Boundary terms in a cluster bound for the t–J–V model on a chain with four-rings and five sites per cell at n = 2/5

Spin-½ electrons move on an infinite one-dimensional lattice with sites A, B, C, D and E in each cell, and the operators c are projected so that no site is doubly occupied. Each cell's bonds, with the far end's cell offset in brackets, are of three types:
  α: A–E
  β: B–C, C–D
  γ: B–E, D–E, E–B(1), E–D(1)
Coordination numbers are 1 for A, 3 for B and D, 2 for C, and 5 for E.

  H = Σ_bonds [−t T_ij + V n_i n_j + J(S_i·S_j − (1/4) n_i n_j)],

with T_ij = Σ_σ (c†_iσ c_jσ + h.c.), n_i = n_i↑ + n_i↓ and S_i the spin at i. Here t = 1, V = 3 and J = 1. There are n = 2/5 electrons per site, or 2 per cell, and e is the ground-state energy per site.

Take the cluster A0 E0 B1 C1 D1 E1, with sites numbered 1 to 6 in that order. Sites are named by position, so B1 is site B of cell 1. Which equalities between the means of equivalent operators raise its lower bound on e most, starting from equal weights?

Bounds are rounded outwards (lower ones down, upper ones up). Gaps and percentages come from the printed numbers.

Averaging a ground state over the lattice's symmetries keeps its energy and gives equivalent terms equal means. The equivalent sites are B ~ D. So if a cluster operator h has the same total coefficient, for each type of term, as one cell of H − μ Σ n_i, then 5e − 2μ = ⟨h⟩, which is at least the lowest level λ of h over all sectors of particle number and Sᶻ. Each bound has its own best μ, and a cluster's means refer to a mixture of the lowest states of h with the right density. The cluster has the bonds α 12, β 34 45, γ 23 25 36 56. Equal weights give
  h = −(T_12 + T_23 + T_25 + T_34 + T_36 + T_45 + T_56) + (S_1·S_2 + S_2·S_3 + S_2·S_5 + S_3·S_4 + S_3·S_6 + S_4·S_5 + S_5·S_6) + 2.75(n_1 n_2 + n_2 n_3 + n_2 n_5 + n_3 n_4 + n_3 n_6 + n_4 n_5 + n_5 n_6) − μ[(n_1 + n_3 + n_4 + n_5) + 0.5(n_2 + n_6)],
and e ≥ −0.6201 at μ ≈ 0.55. The largest sector has 90 states. Some of the means that should agree are (uncertified)
  T_23 0.421, T_36 0.552;
  n_2 0.295, n_6 0.327.

Upper bounds come from trial states. Uncorrelated sites, filled at random, have energy 0.616. A Fermi sea with one fixed spin direction on each site (a net spin of 0.20 per site) gives e ≤ −0.4137. Matrix-product states of bond dimension 16, 40 and 100 give e ≤ −0.4910, −0.4928 and −0.4930. A gap is the distance from a lower bound to −0.4930, relative to the energy 0.616 + 0.4930 = 1.1090 gained over the uncorrelated sites.

If operators F and G are equivalent in the lattice, a multiple of F − G may be added to h, and the best one forces ⟨F⟩ = ⟨G⟩. Below, operators are averaged over the permutations generated by (3 5). We write S_ij = ½ c†_i σ c_j + h.c. (σ being the Pauli matrices). For the five types of operator whose means disagree most, among simple ones on up to three orbitals, imposing just the most violated relation gives
  T_36 − T_23, with mean 0.131: e ≥ −0.6126;
  T_46 − T_24, with mean 0.119: e ≥ −0.6140;
  n_2 T_46 − n_6 T_24, with mean 0.042: e ≥ −0.6185;
  n_2 T_36 − n_6 T_23, with mean 0.037: e ≥ −0.6168;
  n_4 T_36 − n_4 T_23, with mean 0.032: e ≥ −0.6187.
Each step below makes such trials and keeps the best, reoptimizing all coefficients. An arrow is a translation, and ~ another symmetry.
step | F | G | their sites | ⟨F⟩, ⟨G⟩ before | both after | lower bound | its rise as a share of the starting gap
1 | T_36 | T_23 | B1 E1 ~ E0 B1 | 0.552, 0.421 | 0.480 | −0.6126 | 5.9%
2 | n_2 T_34 | n_6 T_34 | E0 B1 C1 ~ E1 B1 C1 | 0.176, 0.102 | 0.151 | −0.6042 | 6.6%
3 | n_6 S_2·S_4 | n_2 S_4·S_6 | E1 E0 C1 ~ E0 C1 E1 | −0.003, −0.021 | −0.013 | −0.6030 | 0.9%
4 | S_6·S_24 | S_2·S_46 | E1 E0 C1 ~ E0 C1 E1 | −0.088, −0.104 | −0.095 | −0.6021 | 0.7%
5 | n_4 n_6 | n_2 n_4 | C1 E1 ~ E0 C1 | 0.137, 0.121 | 0.129 | −0.6013 | 0.6%
6 | n_3 T_56 | n_3 T_25 | B1 D1 E1 ~ B1 E0 D1 | 0.191, 0.184 | 0.187 | −0.6010 | 0.2%
7 | T_24 | T_46 | E0 C1 ~ C1 E1 | 0.387, 0.383 | 0.385 | −0.6010 | 0%

Steps 2, 3, 4, 5, 6 and 7 bring in operators that h did not contain. Rounded to three decimals, the final certificate, at μ = 0.645, adds to h
  1.008(T_36 − T_23) + 1.362(n_2 T_34 − n_6 T_34) + 0.776(n_6 S_2·S_4 − n_2 S_4·S_6) + 1.039(S_6·S_24 − S_2·S_46) + 0.68(n_4 n_6 − n_2 n_4) + 0.411(n_3 T_56 − n_3 T_25) + 0.106(T_24 − T_46).
With 0, 1, 2, … electrons the lowest levels are about 0.00, −3.27, −4.295, −4.295, −2.00, 4.31, 12.95. The proved minimum gives e ≥ [−4.2949 + 0.645 × 2]/5 ≥ −0.6010.

Optimizing the weights of H's terms imposes 4 relations and gives −0.6046. Whole families add to that:
family | more relations | lower bound | share of that gap closed
+ S_k·S_ij | 7 | −0.6013 | 3.0%
+ n_k T_ij | 7 | −0.6017 | 2.6%
+ n_k S_i·S_j | 7 | −0.6024 | 2.0%
+ T_ij | 1 | −0.6031 | 1.3%
+ n_k n_i n_j | 2 | −0.6041 | 0.4%
+ S_i·S_j | 1 | −0.6042 | 0.4%
+ the families on up to two orbitals together | 3 | −0.6025 | 1.9%
+ the families on up to three orbitals together | 26 | −0.6002 | 3.9%
The single families' largest mismatches at the optimized weights are S_6·S_24 −0.084 against S_2·S_46 −0.107; n_2 T_46 0.149 against n_6 T_24 0.117; n_6 S_2·S_4 −0.005 against n_2 S_4·S_6 −0.023; T_46 0.404 against T_24 0.363; n_3 n_4 n_6 0.002 against n_2 n_3 n_4 0.001; S_2·S_4 −0.086 against S_4·S_6 −0.101.
The family n_i n_j, with one relation, gains next to nothing alone and has no row. The last row took 0.2 s from a warm start, and the seven chosen relations reach 96% of its gain over their starting point.

The gap 0.1072 of the best bound splits among the terms of H by the difference of their uncertified means:
term | coefficient per site | mean in the bound | in the best trial state | part of the gap
T_ij on α bonds | −0.2 | 0.5399 | 0.7048 | −0.033
S_i·S_j on α bonds | 0.2 | −0.0171 | −0.0156 | 0.0003
n_i n_j on α bonds | 0.55 | 0.0479 | 0.0376 | −0.006
T_ij on β bonds | −0.4 | 0.6246 | 0.6399 | −0.006
S_i·S_j on β bonds | 0.4 | −0.0394 | −0.0191 | 0.008
n_i n_j on β bonds | 1.1 | 0.0528 | 0.0302 | −0.025
T_ij on γ bonds | −0.8 | 0.4832 | 0.2709 | 0.170
S_i·S_j on γ bonds | 0.8 | −0.0338 | −0.0181 | 0.013
n_i n_j on γ bonds | 2.2 | 0.0482 | 0.0418 | −0.014

Result: −0.6002 ≤ e ≤ −0.4930, a gap of 9.7%. The lower bound comes from adding the families on up to three orbitals together, by a separate certificate that is not shown. The best mean-field energy found, −0.4137, is too high by 0.0793 to 0.1865.